Which solvable potential comes closest to a linear potential with an exponential centre?

In the continuum in three dimensions, H = −∇² + V(r) (ħ = 1, mass ½), with V(r) = r + 8e^(−r). With n radial nodes, bound the levels (n = 0, ℓ = 3), (n = 2, ℓ = 1), (n = 3, ℓ = 0) and (n = 0, ℓ = 6) by pointwise comparison with solvable potentials. Errors, in brackets, are relative to the kinetic energy.

Bounds are rounded outwards (lower ones down, upper ones up). Errors and the gap come from the printed numbers.

Let U be V plus the centrifugal term. If U − W ≥ c everywhere, min–max puts each level above c plus W's level, and U − W ≤ c puts it below. Each c is proved in interval arithmetic, for rounded parameters. Only some of the forms tried are listed. On each side the last is the best, leaving aside any that barely improves on a simpler one. Errors are measured from the middle of the node count's interval.

For n = 0, ℓ = 3, U = r + 8e^(−r) + 12/r², and a validated node count gives 5.3825 < E < 5.3826, with a kinetic energy near 1.41.
- The Coulomb form, W = s(s − 1)/r² − b/r, has the level −b²/(2n + 2s)². With s = 4 and b = 9.11: W = 12/r² − 9.11/r and U − W ≥ 6.344, tightest at r ≈ 3.5. Adding −(9.11/8)² ≈ −1.297 gives E ≥ 5.04 (24%).
- The Morse form, W = α²b²(e^(−2α(r − s)) − 2e^(−α(r − s))), has the level −α²(b − n − ½)² if b > n + ½, on the whole line, which only lowers it. With α = 0.35, s = 3.27 and b = 5.75: W = 4.05015625[e^(−0.7(r − 3.27)) − 2e^(−0.35(r − 3.27))] and U − W ≥ 8.7359, tightest at r ≈ 2.7 and 4.5. Adding −(0.35·5.25)² ≈ −3.3764 gives E ≥ 5.359 (1.7%).
- From below, the search found no gain from moving s away from 4 in the Coulomb form.
- The pseudoharmonic form, W = s(s − 1)/r² + b²r², has the level b(4n + 2s + 1). With s = 4.27 and b = 0.342: W = 13.9629/r² + 0.116964r² and U − W ≤ 2.1542, tightest at r ≈ 3.8. Adding 0.342·9.54 ≈ 3.2627 gives E ≤ 5.417 (2.4%).
- The trigonometric Rosen–Morse form, W = s(s − 1)α²/sin²(αr) − bα cot(αr), has the level −b²/(2n + 2s)² + α²(n + s)² inside a wall at π/α. With α = 0.28, s = 5.92 and b = 12.7: W = 2.28350976/sin²(0.28r) − 3.556 cot(0.28r) and U − W ≤ 3.8047, tightest at r ≈ 2.8 and 4.5. Adding 1.6576² − (12.7/11.84)² ≈ 1.5971 gives E ≤ 5.402 (1.4%).
The gap is 3.0%. This is how far the two best curves lie from U:
r | 2 | 2.8 | 3.6 | 4.6 | 5.6
probability inside r | 2% | 16% | 48% | 85% | 98%
Morse, below | 0.1281 | 0.0019 | 0.0106 | 0.0008 | 0.0673
trigonometric Rosen–Morse, above | 0.1431 | 0.0015 | 0.0092 | 0.0002 | 0.0660

For n = 2, ℓ = 1, U = r + 8e^(−r) + 2/r², and a validated node count gives 6.744 < E < 6.745, with a kinetic energy near 1.81.
- Morse, with α = 0.31, s = 2.53 and b = 8.21: W = 6.47753401[e^(−0.62(r − 2.53)) − 2e^(−0.31(r − 2.53))] and U − W ≥ 9.729, tightest at r ≈ 1.4 and 5.6. Adding −(0.31·5.71)² ≈ −3.133 gives E ≥ 6.59 (8.5%).
- Trigonometric Rosen–Morse, with α = 0.3, s = 3.9 and b = 8.94: W = 1.0179/sin²(0.3r) − 2.682 cot(0.3r) and U − W ≤ 4.379, tightest at r ≈ 1.7 and 5.9. Adding 1.77² − (8.94/11.8)² ≈ 2.559 gives E ≤ 6.94 (11%).
- Pseudoharmonic, with s = 2.36 and b = 0.307: W = 3.2096/r² + 0.094249r² and U − W ≤ 2.652, tightest at r ≈ 1.1 and 5.1. Adding 0.307·13.72 ≈ 4.212 gives E ≤ 6.87 (6.9%).

For n = 3, ℓ = 0, U = r + 8e^(−r), and a validated node count gives 7.429 < E < 7.430, with a kinetic energy near 2.01.
- Morse, with α = 0.26, s = 2.19 and b = 10.8: W = 7.884864[e^(−0.52(r − 2.19)) − 2e^(−0.26(r − 2.19))] and U − W ≥ 10.784, tightest at r ≈ 0.85 and 5.8. Adding −(0.26·7.3)² ≈ −3.602 gives E ≥ 7.18 (12%).
- Trigonometric Rosen–Morse, with α = 0.29, s = 3.34 and b = 8.62: W = 0.65729196/sin²(0.29r) − 2.4998 cot(0.29r) and U − W ≤ 4.977, tightest at r ≈ 1.4 and 6.7. Adding 1.8386² − (8.62/12.68)² ≈ 2.918 gives E ≤ 7.90 (23%).
- Pseudoharmonic, with s = 1.56 and b = 0.288: W = 0.8736/r² + 0.082944r² and U − W ≤ 3.01, tightest at r ≈ 0.90 and 6.0. Adding 0.288·16.12 ≈ 4.643 gives E ≤ 7.66 (11%).

For n = 0, ℓ = 6, U = r + 8e^(−r) + 42/r², and a validated node count gives 7.25145 < E < 7.25146, with a kinetic energy near 2.26.
- Coulomb, with s = 7 and b = 20.9: W = 42/r² − 20.9/r and U − W ≥ 9.219, tightest at r ≈ 4.7. Adding −(20.9/14)² ≈ −2.229 gives E ≥ 6.99 (12%).
- Morse, with α = 0.28, s = 4.52 and b = 7.63: W = 4.56420496[e^(−0.56(r − 4.52)) − 2e^(−0.28(r − 4.52))] and U − W ≥ 11.2222, tightest at r ≈ 3.9 and 5.6. Adding −(0.28·7.13)² ≈ −3.9856 gives E ≥ 7.236 (0.68%).
- The Pöschl–Teller form, W = α²s(s − 1)/sinh²(αr) − α²b(b + 1) sech²(αr), has the level −α²(b − s − 2n)² if b > s + 2n. With α = 0.11, s = 7 and b = 30.2: W = 0.5082/sinh²(0.11r) − 11.401104 sech²(0.11r) and U − W ≥ 13.758, tightest at r ≈ 4.5. Adding −(0.11·23.2)² ≈ −6.512704 gives E ≥ 7.2452 (0.28%).
- Pseudoharmonic, with s = 7.1 and b = 0.312: W = 43.31/r² + 0.097344r² and U − W ≤ 2.5681, tightest at r ≈ 1.1 and 5.0. Adding 0.312·15.2 ≈ 4.7424 gives E ≤ 7.311 (2.6%).
- Trigonometric Rosen–Morse, with α = 0.2, s = 9.51 and b = 25.6: W = 3.237204/sin²(0.2r) − 5.12 cot(0.2r) and U − W ≤ 5.45383, tightest at r ≈ 3.9. Adding 1.902² − (25.6/19.02)² ≈ 1.80602 gives E ≤ 7.2599 (0.37%).

By these comparisons, the step from (n = 0, ℓ = 3) up to (n = 2, ℓ = 1) is between 1.18 and 1.52, which proves their order.